Weighted clusters for the mixed-field Ising antiferromagnet on the trillium lattice, g = 3, h = 0.8

Spins 1/2 with Pauli matrices X, Y, Z sit on the infinite trillium lattice (a chiral cubic net with three triangles at each site). Its 3D cell has four sites (A1 to A4), and A2(0,0,−1) is A2 shifted by (0,0,−1) cells. Each cell's twelve bonds are equivalent, with J = 1: A1–A2, A1–A2(0,0,−1), A1–A3, A1–A3(0,1,0), A1–A4, A1–A4(1,0,0), A2–A3, A2–A3(1,0,0), A2–A4(1,0,1), A2–A4(1,−1,1), A3–A4(0,−1,0), A3–A4(0,−1,1).
H = Σ J ZᵢZⱼ − h Σ Xᵢ − g Σ Zᵢ counts each bond once, with g = 3 and h = 0.8. Bound the ground-state energy per site, e.

Bounds are rounded outwards (lower ones down, upper ones up). Unless stated otherwise, gaps and percentages come from the printed numbers.

Let z be the mean of ⟨ZZ⟩ over the bonds, x that of ⟨X⟩ over the sites and m that of ⟨Z⟩ over the sites. Then e = 3z − 0.8 x − 3m. A site's X term anticommutes with its half of its bonds plus its Z term, of norm 6. Their squares add, so e ≥ −√(0.8² + 6²) ≥ −6.0531.

Any state bounds e from above. These repeat a unit along the given cell vectors, perhaps with commuting or disjoint gates on top, so that interval arithmetic can evaluate them on the infinite lattice.
optimized unit | repeated by | e ≤
twelve unentangled spins | (1,0,0) (0,1,0) (0,0,3) | −2.1061
twelve spins with 36 commuting gates exp(−iθSᶻSᶻ), one a bond, in local axes | (1,0,0) (0,1,0) (0,0,3) | −2.1077
one 12-site cluster | (1,0,0) (0,1,0) (0,0,3) | −2.1068
one 12-site cluster joined by three 4-site gates | (1,0,0) (0,1,0) (0,0,3) | −2.1074

For Anderson's cluster bound, spread one cell's total couplings, 12 for z, −3.2 for x and −12 for m, over the matching terms in a cluster, to make an operator W. Averaged over its symmetry copies, ⟨W⟩ = 4e in the ground state, so e ≥ λ/4 for its lowest eigenvalue λ. The weights can be tuned, and other terms added with weights that cancel over equivalent places, since neither changes that average. These are six of 50 clusters tried with tuned weights, each the best trade-off of bound and simplicity in its size range, except V, picked as a weaker contrast:
I, A1 with four of its six neighbours: A1, A2(0,0,−1), A4(1,0,0), A2, A3
II, a bond with five of its nine neighbours: A1, A2, A3, A3(1,0,0), A3(0,1,0), A4, A4(1,−1,1)
III, a pentagon with four of its 15 neighbours: A1, A3, A2(−1,0,0), A1(−1,0,0), A4, A3(0,1,0), A2(−1,0,−1), A2, A3(−1,0,0)
IV, a pentagon with five of its 15 neighbours: A1, A3, A2(−1,0,0), A1(−1,0,0), A4, A4(0,−1,1), A3(0,1,0), A2(−1,0,−1), A2, A3(−1,0,0)
V, a triangle with six of its twelve neighbours and two further sites: A1, A2, A3, A1(0,−1,0), A1(0,0,1), A2(−1,0,0), A2(0,0,−1), A3(1,0,0), A3(0,1,0), A4(0,0,1), A4(1,−1,0)
VI, a pentagon with seven of its 15 neighbours: A1, A3, A2(−1,0,0), A1(−1,0,0), A4, A4(0,−1,1), A3(0,1,0), A2(−1,0,−1), A4(0,−1,0), A4(0,0,1), A2, A3(−1,0,0)

The table has certified lower bounds on e, with the number of free weights in brackets. The gap is from a row's best bound to the best trial state's energy, relative to that energy's magnitude, 2.1077.
cluster | sites | bonds | equal weights | tuned weights | added pair terms | added three-site terms | gap | seconds
I | 5 | 6 | −2.8934 | −2.1689 (6) | −2.1458 (15) | −2.1458 (23) | 1.8% | 0.2
II | 7 | 9 | −2.4787 | −2.1466 (10) | −2.1296 (33) | −2.1283 (101) | 0.98% | 2
III | 9 | 13 | −2.4961 | −2.1381 (14) | −2.1196 (73) | not run | 0.56% | 4
IV | 10 | 15 | −2.4056 | −2.1306 (17) | −2.1174 (100) | not run | 0.46% | 15
V | 11 | 15 | −2.7596 | −2.1846 (6) | −2.1231 (25) | −2.1199 (89) | 0.58% | 49
VI | 12 | 19 | −2.5223 | −2.1261 (21) | not run | not run | 0.87% | 11
On IV, tuned weights close 92% of the gap from −2.4056 and added pair terms 4.4%.

Number the sites of III from 1 to 9. Each row's terms share its weight evenly.
for | terms | equal weight | mean in a ground state of that W | tuned weight
z | 1–2, 3–4 | 24/13 | −0.783 | 0.89
z | 1–5, 4–5 | 24/13 | −0.930 | 3.52
z | 1–6, 4–7 | 24/13 | −0.935 | 3.03
z | 1–8, 4–9 | 24/13 | −0.935 | 0.8
z | 2–3 | 12/13 | 0.560 | 0.04
z | 2–8, 3–9 | 24/13 | 0.747 | 0.42
z | 5–6, 5–7 | 24/13 | 0.914 | 3.3
x | 1, 4 | −32/45 | 0.212 | −1.3
x | 2, 3 | −32/45 | 0.596 | −0.1
x | 5 | −16/45 | 0.279 | −1.14
x | 6, 7 | −32/45 | 0.267 | −0.64
x | 8, 9 | −32/45 | 0.245 | −0.02
m | 1, 4 | −8/3 | −0.963 | −4.23
m | 2, 3 | −8/3 | 0.776 | −0.66
m | 5 | −4/3 | 0.952 | −3.53
m | 6, 7 | −8/3 | 0.961 | −3.06
m | 8, 9 | −8/3 | 0.968 | −0.52
Equal weights let m be −0.963 on site 1 but 0.968 on the equivalent site 8. Tuning gives these two terms the weights −2.1 and −0.26, and both means become 0.323 in a mixture of the tuned W's lowest states. With these rounded weights, interval Cholesky factorization proves W ≥ −8.5542, so e ≥ −2.1386. The table's −2.1381 comes from a separate certificate, with the weights tuned to seven decimals.

That optimum still tells apart operators that the lattice makes equivalent. Added terms equalize the sets (a), (b) and (c) in turn, each the best of up to four tried, using twelve of the 59 further free weights.
set | added terms | mean just before its turn | weight
(a) | Y₁Y₂, Y₃Y₄ | 0.125 | 0.035
(a) | Y₁Y₅, Y₄Y₅ | 0.101 | −0.402
(a) | Y₁Y₆, Y₄Y₇ | 0.229 | 0.162
(a) | Y₁Y₈, Y₄Y₉ | 0.138 | 0.154
(a) | Y₂Y₃ | 0.043 | −0.186
(a) | Y₃Y₉, Y₂Y₈ | 0.356 | 0.143
(a) | Y₅Y₆, Y₅Y₇ | 0.177 | 0.094
(b) | Z₁Z₃, Z₂Z₄ | 0.029 | −0.025
(b) | Z₁Z₇, Z₄Z₆ | 0.245 | 0.02
(b) | Z₂Z₅, Z₃Z₅ | 0.253 | −0.11
(b) | Z₃Z₆, Z₂Z₇ | 0.039 | −0.025
(b) | Z₇Z₉, Z₆Z₈ | 0.275 | 0.14
(c) | Y₁Y₄ | 0.0001 | 0.157
(c) | Y₂Y₆, Y₃Y₇ | −0.096 | −0.11
(c) | Y₃Y₈, Y₂Y₉ | −0.050 | −0.047
The 17 earlier weights are now 2.17, 1.862, 1.86, 2.202, 0.042, 2.018, 1.846, −1.182, −0.596, −0.54, −0.427, −0.455, −4.088, −2.106, −1.858, −1.843, −2.105. With this rounding, W ≥ −8.4966, so e ≥ −2.1242, a gain of 0.0144. With unrounded weights, the three steps bring 79%, 10% and 11% of the gain. The table's −2.1196 comes from a separate certificate, with all 73 free weights tuned to seven decimals.

The best lower bound is the table's entry for IV with added pair terms, whose certificate isn't printed. So −2.1174 ≤ e ≤ −2.1077. Diagonalizing 16 sites with periods (1,0,1) (1,0,−1) (0,2,0) gives an uncertified −1.9218, which the upper bound rules out for the infinite lattice.
uncertified mean | optimum of cluster IV | best trial state | difference × coefficient in e
z | −0.2962 | −0.3069 | −0.0321
x | 0.3243 | 0.2721 | 0.0418
m | 0.3231 | 0.3231 | 0.0000
The last column adds up to 0.0097, which is cluster IV's gap.

Retuning cluster IV, without added terms, at other values of h gives these bounds, beside its uncertified means:
h | e ≥ | z | x | m
0.2 | −2.0070 | −0.33 | 0.07 | 0.33
0.4 | −2.0293 | −0.33 | 0.15 | 0.33
0.6 | −2.0696 | −0.31 | 0.25 | 0.33
1 | −2.2139 | −0.26 | 0.47 | 0.32
1.2 | −2.3191 | −0.23 | 0.58 | 0.31
1.6 | −2.5831 | −0.16 | 0.73 | 0.31
Used as a trial state at another h, the original ground state has energy e + (−x)(h − 0.8), which can't be below that row's bound. Since e ≤ −2.1077, h = 1.2 gives x ≤ (−2.3191 + 2.1077)/(−0.4) ≤ 0.529 and h = 0.4 gives x ≥ (−2.0293 + 2.1077)/0.4 ≥ 0.196.